A ladder of bounds on the lowest ¹A′, ³A′ and ³A″ levels of BeLiH⁶⁺ (isosceles triangle with apex angle 90°, R = 1 bohr)

Two electrons move in the continuum around fixed nuclei: Be and Li are each a distance R from H, at an angle of 90°, where R = 1. In atomic units Ĥ = h₁ + h₂ + 1/r₁₂, with h = −∇²/2 − 4/r_Be − 1/r_H − 3/r_Li. Energies omit the nuclear repulsion, 3/1 + 4/1 + 12/1.4142 ≈ 15.485. The point group is Cs, with Be at (0.63, 0, 0), H at (−0.17, −0.60, 0) and Li at (−0.78, 0.20, 0). In each of the sectors ¹A′ (totally symmetric), ³A′ and ³A″ (transforming like z), the levels are E₀ ≤ E₁ ≤ …, with each multiplet counted once. Enclose E₀.

Bounds are rounded outwards (lower ones and ρ down, upper ones up). Percentage gaps come from the printed numbers.

The simplest bound unites the centres. With the hydrogen-like g_A = −∇²/2 − 8/r_A, h = (1/2)g_Be + (1/8)g_H + (3/8)g_Li, so dropping the repulsion and filling each g's shells gives at least −64 for singlets (1s²) and −40 for triplets (1s 2s). The states of h below −2.85 are counted by the eigenvalues above 1 of its Birman–Schwinger kernel. Expanding that in 1518 Sturmians, with a bound on the rest, shows that eigenvalue number 12 is at most 0.967, so there are only 11: 8×a′ + 3×a″. Gaussian orbitals |i⟩ approximate those, and 9×a′ + 4×a″ more, marked °, allow for correlation. Bounds on their residuals prove h ≥ Σ eᵢ|i⟩⟨i| − 2.85(1 − P), where P projects on all 24. These are the main ones used below, with their radius about the centre of charge, their mean inverse distance from each kind of centre (which shows where they sit) and their e:

orbital | √⟨r²⟩ | ⟨1/r_Be⟩ | ⟨1/r_H⟩ | ⟨1/r_Li⟩ | e
1a′ | 0.727 | 3.92 | 1.05 | 0.75 | −11.192
2a′ | 0.891 | 0.89 | 1.12 | 2.90 | −8.407
3a′ | 1.01 | 1.12 | 1.76 | 1.09 | −5.482
1a″ | 1.14 | 1.06 | 0.92 | 0.83 | −4.893
4a′ | 1.1 | 1.20 | 0.84 | 1.14 | −4.627
5a′ | 1.6 | 1.08 | 0.68 | 0.57 | −4.089
2a″ | 1.5 | 0.81 | 0.72 | 0.86 | −3.501
3a″ | 1.7 | 0.65 | 0.71 | 0.61 | −2.948
4a″° | 1.4 | 1.07 | 0.92 | 0.85 | −2.360

¹A′ has 17·18/2 (a′⊗a′) + 7·8/2 (a″⊗a″) = 181 configurations. ³A′ has 17·16/2 (a′⊗a′) + 7·6/2 (a″⊗a″) = 157 configurations. ³A″ has 17·7 (a′⊗a″) = 119 configurations. Without repulsion a configuration has its bare energy, the sum of its e. A state with an electron outside P is only known to lie above −11.192 − 2.85 = −14.042, a ceiling on every bound from these orbitals. Bazley's projection restores part of the repulsion: by Cauchy–Schwarz, 1/r₁₂ is at least the operator that is (Q r₁₂ Q)⁻¹ on a set Q of configurations and 0 elsewhere, so that replacement lowers every level.

Alone in Q, a configuration is lifted by 1/⟨r₁₂⟩, which is less than its true ⟨1/r₁₂⟩, while the others stay at their bare energies. The lowest few are:

sector | configuration | bare | ⟨r₁₂⟩ | bare + 1/⟨r₁₂⟩ | ⟨1/r₁₂⟩
¹A′ | (1a′)² | −11.192 − 11.192 = −22.384 | 0.5685 | −20.62 | 2.43
¹A′ | 1a′ 2a′ | −11.192 − 8.407 = −19.599 | 1.333 | −18.85 | 0.931
¹A′ | (2a′)² | −8.407 − 8.407 = −16.814 | 0.7693 | −15.51 | 1.81
¹A′ | 1a′ 3a′ | −11.192 − 5.482 = −16.674 | 1.142 | −15.80 | 1.16
³A′ | 1a′ 2a′ | −11.192 − 8.407 = −19.599 | 1.399 | −18.88 | 0.783
³A′ | 1a′ 3a′ | −11.192 − 5.482 = −16.674 | 1.218 | −15.85 | 0.961
³A′ | 1a′ 4a′ | −11.192 − 4.627 = −15.819 | 1.228 | −15.00 | 0.991
³A′ | 1a′ 5a′ | −11.192 − 4.089 = −15.281 | 1.383 | −14.56 | 0.860
³A″ | 1a′ 1a″ | −11.192 − 4.893 = −16.085 | 1.234 | −15.27 | 0.959
³A″ | 1a′ 2a″ | −11.192 − 3.501 = −14.693 | 1.603 | −14.07 | 0.760
³A″ | 1a′ 3a″ | −11.192 − 2.948 = −14.140 | 1.768 | −13.57 | 0.650
³A″ | 1a′ 4a″° | −11.192 − 2.360 = −13.552 | 1.366 | −12.82 | 0.953

With Q made of all configurations of the lowest orbitals (12 s in all), each sector's first two levels are bounded as follows:

orbitals | size of Q in ¹A′ | E₀ ≥ | E₁ ≥ | size of Q in ³A′ | E₀ ≥ | E₁ ≥ | size of Q in ³A″ | E₀ ≥ | E₁ ≥
1 | 1 | −20.626 | −19.599 | 0 | −19.599 | −16.674 | 0 | −16.085 | −14.693
2 | 3 | −20.596 | −18.798 | 1 | −18.885 | −16.674 | 0 | −16.085 | −14.693
3 | 6 | −20.582 | −18.787 | 3 | −18.880 | −15.847 | 0 | −16.085 | −14.693
4 | 7 | −20.580 | −18.787 | 3 | −18.880 | −15.847 | 3 | −15.275 | −14.693
6 | 16 | −20.533 | −18.758 | 10 | −18.859 | −15.840 | 5 | −15.269 | −14.693
11 | 42 | −20.522 | −18.747 | 31 | −18.854 | −15.824 | 24 | −15.251 | ceiling
17 | 101 | −20.447 | −18.725 | 84 | −18.839 | −15.783 | 52 | −15.213 | ceiling
24 | 181 | −20.340 | −18.692 | 157 | −18.832 | −15.762 | 119 | −15.192 | ceiling

For a normalized ψ of K symmetrized correlated Gaussians, λ = ⟨Ĥ⟩ is an upper bound and r = (Ĥ − λ)ψ is the residual. If λ < ρ ≤ E₁, then (Ĥ − E₀)(Ĥ − ρ) ≥ 0, which gives Temple's E₀ ≥ λ − ‖r‖²/(ρ − λ). Even with half its kinetic energy, h is certified to stay above −22. So with T the electrons' kinetic energy and any s > 0, Ĥ + c ≥ (T + s)/2 for c = 44 + s/2. Dividing the product by Ĥ + c discounts the residual's short wavelengths, and gives the weighted bound E₀ ≥ λ − μ(ρ + c)/(ρ − λ) for a certified μ ≥ 2⟨r|(T + s)⁻¹|r⟩. Both norms are rounded up far enough to cover the rounding of λ.

¹A′ has ρ = −18.692, s = 10 and c = 49:

K | λ | ‖r‖² | μ | Temple's bound | weighted bound | seconds
4 | −19.947 | 83.4 | 0.253 | −86.5 | −26.057 | 0.1
8 | −20.075 | 50.7 | 0.120 | −56.8 | −22.705 | 0.3
16 | −20.133 | 36.3 | 0.0349 | −45.4 | −20.868 | 0.7
32 | −20.147 | 14.6 | 0.00544 | −30.2 | −20.261 | 1.4
64 | −20.1491 | 7.33 | 0.000731 | −25.18 | −20.1644 | 3.9
128 | −20.14943 | 2.51 | 6.41×10⁻⁵ | −21.88 | −20.15077 | 12
256 | −20.149456 | 1.09 | 8.90×10⁻⁶ | −20.898 | −20.149642 | 40

In the last row ρ − λ = 1.457456, so the weighted bound subtracts 8.90×10⁻⁶·30.308/1.457456 ≤ 0.000186.

³A′ has ρ = −15.762, s = 10 and c = 49:

K | λ | ‖r‖² | μ | Temple's bound | weighted bound | seconds
4 | −18.586 | 74.9 | 0.409 | −45.2 | −23.400 | 0.1
8 | −18.761 | 45.8 | 0.0941 | −34.1 | −19.804 | 0.3
16 | −18.807 | 29.5 | 0.0256 | −28.50 | −19.087 | 0.7
32 | −18.8178 | 13.2 | 0.00500 | −23.14 | −18.8722 | 1.7
64 | −18.81994 | 5.46 | 0.000594 | −20.61 | −18.82640 | 4.2
128 | −18.820181 | 2.12 | 7.13×10⁻⁵ | −19.514 | −18.820956 | 11
256 | −18.820204 | 0.929 | 9.32×10⁻⁶ | −19.124 | −18.820306 | 40

In the last row ρ − λ = 3.058204, so the weighted bound subtracts 9.32×10⁻⁶·33.238/3.058204 ≤ 0.000102.

³A″ has ρ = −14.042, s = 10 and c = 49:

K | λ | ‖r‖² | μ | Temple's bound | weighted bound | seconds
4 | −15.010 | 51.4 | 0.198 | −68.2 | −22.161 | 0.2
8 | −15.125 | 32.8 | 0.0687 | −45.5 | −17.343 | 0.5
16 | −15.161 | 17.4 | 0.0203 | −30.8 | −15.796 | 1.1
32 | −15.170 | 8.59 | 0.00407 | −22.79 | −15.297 | 2.5
64 | −15.1720 | 4.18 | 0.000970 | −18.88 | −15.2021 | 5.9
128 | −15.17241 | 1.57 | 0.000177 | −16.57 | −15.17789 | 18
256 | −15.17246 | 1.36 | 5.17×10⁻⁵ | −16.38 | −15.17406 | 60

In the last row ρ − λ = 1.13046, so the weighted bound subtracts 5.17×10⁻⁵·34.958/1.13046 ≤ 0.00160.

Here are the lower bounds together. In brackets is each one's gap to the best upper bound, relative to the ionization energy (the ion's ground energy, from a separate trial function, less this level's upper bound: −11.186 + 20.149 = 8.963 for ¹A′, −11.186 + 18.820 = 7.634 for ³A′, −11.186 + 15.172 = 3.986 for ³A″).

method | ¹A′ | ³A′ | ³A″
united centres | −64 (489%) | −40 (277%) | −40 (623%)
bare | −22.384 (25%) | −19.599 (10%) | −16.085 (23%)
Bazley, one configuration | −20.626 (5.3%) | −18.885 (0.85%) | −15.275 (2.6%)
Bazley, 24 orbitals | −20.340 (2.1%) | −18.832 (0.15%) | −15.192 (0.49%)
Temple | −20.898 (8.4%) | −19.124 (4.0%) | −16.38 (30%)
weighted | −20.149642 (0.0021%) | −18.820306 (0.0013%) | −15.17406 (0.040%)
E₀ ∈ | [−20.149642, −20.149456] | [−18.820306, −18.820204] | [−15.17406, −15.17246]

³A′ − ¹A′ is in [1.329150, 1.329438], and the first row whose bound on ³A′ proves that order is "bare". ³A″ − ¹A′ is in [4.975396, 4.977182], and the first row whose bound on ³A″ proves that order is "bare". Adding at least 15.485 for the centres puts ¹A′ above −4.665, at least 8.932 above separated ground-state Be²⁺ + Li³⁺ + H⁺ (at most −(4 − 5/16)² ≤ −13.597, by a screened 1s² trial function). Adding at least 15.485 for the centres puts ³A′ above −3.336, at least 9.164 above separated ground-state Be³⁺ + Li²⁺ + H⁺ (−8 − 9/2 = −12.5). The lowest triplet is ³A′, as the same methods give ³A″ ≥ −15.17406. The last trial functions have these means, which are not bounds (Σ runs over the electrons, and equivalent centres are averaged):

state | kinetic energy | r₁₂ | 1/r₁₂ | Σ1/r_Be | Σ1/r_H | Σ1/r_Li
¹A′ | 12.821 | 0.713 | 1.981 | 6.910 | 2.168 | 1.715
³A′ | 12.734 | 1.43 | 0.760 | 4.781 | 2.136 | 3.685
³A″ | 9.973 | 1.37 | 0.855 | 4.807 | 1.939 | 1.612